Energy bounds for the spin-1 XX chain with bonds from the substitution A → AB, B → BBBA

An infinite chain has spins Sₙ of length 1 (ħ = 1). A bond of type A adds SˣₙSˣₙ₊₁ + SʸₙSʸₙ₊₁ to H, and one of type B adds 0.75 (SˣₙSˣₙ₊₁ + SʸₙSʸₙ₊₁). The letters are those of the infinite word that A → AB, B → BBBA generates. Bound the ground-state energy per site, e.

Bounds are rounded outwards (lower ones down, upper ones up). Gaps come from the printed bounds.

The word begins ABBBBABBBABBBABBBAABBBBA. The letter counts transform by [[1, 1], [1, 3]], with leading eigenvalue 2 + √2, so A and B have frequencies (2 − √2)/2 and √2/2. Counting longer words in the substituted ones gives theirs likewise. Share each term equally among the windows of three spins that hold it. H is the sum of the windows' operators, so e is at least the mean of their lowest levels.

bonds | frequency | operator | lowest level
AA | (8 − 5√2)/14 | 0.5 (Sˣ₁Sˣ₂ + Sʸ₁Sʸ₂) + 0.5 (Sˣ₂Sˣ₃ + Sʸ₂Sʸ₃) | −√6/2 ≈ −1.22474
AB | (3 − √2)/7 | 0.5 (Sˣ₁Sˣ₂ + Sʸ₁Sʸ₂) + 0.375 (Sˣ₂Sˣ₃ + Sʸ₂Sʸ₃) | −1.07289
BA | (3 − √2)/7 | 0.375 (Sˣ₁Sˣ₂ + Sʸ₁Sʸ₂) + 0.5 (Sˣ₂Sˣ₃ + Sʸ₂Sʸ₃) | −1.07289
BB | (−6 + 9√2)/14 | 0.375 (Sˣ₁Sˣ₂ + Sʸ₁Sʸ₂) + 0.375 (Sˣ₂Sˣ₃ + Sʸ₂Sʸ₃) | −3√6/8 ≈ −0.91856

So e ≥ −1.0088.

On four spins equal shares give −0.9819. Shares may depend on the word, if they still add up along the chain. These optimized and rounded ones do better:

bonds | frequency | operator | lowest level
AAB | (8 − 5√2)/14 | 0.3 (Sˣ₁Sˣ₂ + Sʸ₁Sʸ₂) + 0.5 (Sˣ₂Sˣ₃ + Sʸ₂Sʸ₃) + 0.25 (Sˣ₃Sˣ₄ + Sʸ₃Sʸ₄) | −1.2355
ABA | (13 − 9√2)/14 | 0.2 (Sˣ₁Sˣ₂ + Sʸ₁Sʸ₂) + 0.2 (Sˣ₂Sˣ₃ + Sʸ₂Sʸ₃) + 0.2 (Sˣ₃Sˣ₄ + Sʸ₃Sʸ₄) | −0.7150
ABB | (−1 + √2)/2 | 0.2 (Sˣ₁Sˣ₂ + Sʸ₁Sʸ₂) + 0.3 (Sˣ₂Sˣ₃ + Sʸ₂Sʸ₃) + 0.15 (Sˣ₃Sˣ₄ + Sʸ₃Sʸ₄) | −0.7652
BAA | (8 − 5√2)/14 | 0.3 (Sˣ₁Sˣ₂ + Sʸ₁Sʸ₂) + 0.5 (Sˣ₂Sˣ₃ + Sʸ₂Sʸ₃) + 0.3 (Sˣ₃Sˣ₄ + Sʸ₃Sʸ₄) | −1.2951
BAB | (−2 + 3√2)/14 | 0.3 (Sˣ₁Sˣ₂ + Sʸ₁Sʸ₂) + 0.6 (Sˣ₂Sˣ₃ + Sʸ₂Sʸ₃) + 0.25 (Sˣ₃Sˣ₄ + Sʸ₃Sʸ₄) | −1.3533
BBA | (−1 + √2)/2 | 0.2 (Sˣ₁Sˣ₂ + Sʸ₁Sʸ₂) + 0.3 (Sˣ₂Sˣ₃ + Sʸ₂Sʸ₃) + 0.2 (Sˣ₃Sˣ₄ + Sʸ₃Sʸ₄) | −0.8253
BBB | (1 + 2√2)/14 | 0.2 (Sˣ₁Sˣ₂ + Sʸ₁Sʸ₂) + 0.4 (Sˣ₂Sˣ₃ + Sʸ₂Sʸ₃) + 0.15 (Sˣ₃Sˣ₄ + Sʸ₃Sʸ₄) | −0.8830

So e ≥ −0.9695.

On five spins equal shares give −0.9644. These optimized and rounded ones do better:

bonds | frequency | operator | lowest level
AABA | (13 − 9√2)/14 | 0.1 (Sˣ₁Sˣ₂ + Sʸ₁Sʸ₂) + 0.3 (Sˣ₂Sˣ₃ + Sʸ₂Sʸ₃) + 0.2 (Sˣ₃Sˣ₄ + Sʸ₃Sʸ₄) + 0.1 (Sˣ₄Sˣ₅ + Sʸ₄Sʸ₅) | −0.8101
AABB | (−5 + 4√2)/14 | 0.1 (Sˣ₁Sˣ₂ + Sʸ₁Sʸ₂) + 0.3 (Sˣ₂Sˣ₃ + Sʸ₂Sʸ₃) + 0.3 (Sˣ₃Sˣ₄ + Sʸ₃Sʸ₄) + 0.15 (Sˣ₄Sˣ₅ + Sʸ₄Sʸ₅) | −0.9813
ABAB | (13 − 9√2)/14 | 0.1 (Sˣ₁Sˣ₂ + Sʸ₁Sʸ₂) + 0.3 (Sˣ₂Sˣ₃ + Sʸ₂Sʸ₃) + 0.4 (Sˣ₃Sˣ₄ + Sʸ₃Sʸ₄) + 0.15 (Sˣ₄Sˣ₅ + Sʸ₄Sʸ₅) | −1.0971
ABBB | (−1 + √2)/2 | 0.1 (Sˣ₁Sˣ₂ + Sʸ₁Sʸ₂) + 0.2 (Sˣ₂Sˣ₃ + Sʸ₂Sʸ₃) + 0.2 (Sˣ₃Sˣ₄ + Sʸ₃Sʸ₄) + 0.05 (Sˣ₄Sˣ₅ + Sʸ₄Sʸ₅) | −0.6353
BAAB | (8 − 5√2)/14 | 0.1 (Sˣ₁Sˣ₂ + Sʸ₁Sʸ₂) + 0.4 (Sˣ₂Sˣ₃ + Sʸ₂Sʸ₃) + 0.4 (Sˣ₃Sˣ₄ + Sʸ₃Sʸ₄) + 0.15 (Sˣ₄Sˣ₅ + Sʸ₄Sʸ₅) | −1.2125
BABB | (−2 + 3√2)/14 | 0.1 (Sˣ₁Sˣ₂ + Sʸ₁Sʸ₂) + 0.4 (Sˣ₂Sˣ₃ + Sʸ₂Sʸ₃) + 0.3 (Sˣ₃Sˣ₄ + Sʸ₃Sʸ₄) + 0.15 (Sˣ₄Sˣ₅ + Sʸ₄Sʸ₅) | −1.0995
BBAA | (8 − 5√2)/14 | 0.1 (Sˣ₁Sˣ₂ + Sʸ₁Sʸ₂) + 0.4 (Sˣ₂Sˣ₃ + Sʸ₂Sʸ₃) + 0.4 (Sˣ₃Sˣ₄ + Sʸ₃Sʸ₄) + 0.2 (Sˣ₄Sˣ₅ + Sʸ₄Sʸ₅) | −1.2706
BBAB | (−15 + 12√2)/14 | 0.1 (Sˣ₁Sˣ₂ + Sʸ₁Sʸ₂) + 0.4 (Sˣ₂Sˣ₃ + Sʸ₂Sʸ₃) + 0.4 (Sˣ₃Sˣ₄ + Sʸ₃Sʸ₄) + 0.15 (Sˣ₄Sˣ₅ + Sʸ₄Sʸ₅) | −1.2125
BBBA | (−1 + √2)/2 | 0.1 (Sˣ₁Sˣ₂ + Sʸ₁Sʸ₂) + 0.3 (Sˣ₂Sˣ₃ + Sʸ₂Sʸ₃) + 0.2 (Sˣ₃Sˣ₄ + Sʸ₃Sʸ₄) + 0.1 (Sˣ₄Sˣ₅ + Sʸ₄Sʸ₅) | −0.8101
BBBB | (8 − 5√2)/14 | 0.1 (Sˣ₁Sˣ₂ + Sʸ₁Sʸ₂) + 0.3 (Sˣ₂Sˣ₃ + Sʸ₂Sʸ₃) + 0.3 (Sˣ₃Sˣ₄ + Sʸ₃Sʸ₄) + 0.05 (Sˣ₄Sˣ₅ + Sʸ₄Sʸ₅) | −0.8679

So e ≥ −0.9516.

From above, cut the chain into blocks in symmetrized ground states, so that cut bonds average to zero. For example, open blocks have ground energies −1.414 for A, −1.061 for B, −3.263 for AAB, −3.318 for ABA, −2.998 for ABB, −2.954 for BAB and −2.681 for BBB. Optimized cuts give e ≤ −0.603 for blocks of up to 2 spins, −0.747 for 4, −0.805 for 6, −0.836 for 8 and −0.851 for 10. With up to six, the main blocks are ABBBA (33% of the spins), BBABB (23%) and AABBB (16%). After 5 substitutions A and B become blocks of 232 and 560 spins that tile the chain with the frequencies of A and B. On them, matrix-product states of bond dimension 16 have energies of at most −212.781 and −514.163, so the mean energy over the mean length gives e ≤ −0.918.

In the optimized lower bounds below, each window may pass to the next any operator on their common spins, which can beat the shares printed above. A gap is the distance to −0.918, as a fraction of |e| ≈ 0.918.

spins | words | equal shares | gap | optimized | gap | time
3 | 4 | −1.0088 | 9.9% | −1.001 | 9.0% | 0.3 s
4 | 7 | −0.9819 | 7.0% | −0.966 | 5.2% | 1 s
5 | 10 | −0.9644 | 5.1% | −0.949 | 3.4% | 22 s

Hence −0.949 ≤ e ≤ −0.918. The lower bound comes from the optimized windows of five spins in this table, by a separate certificate that is not printed.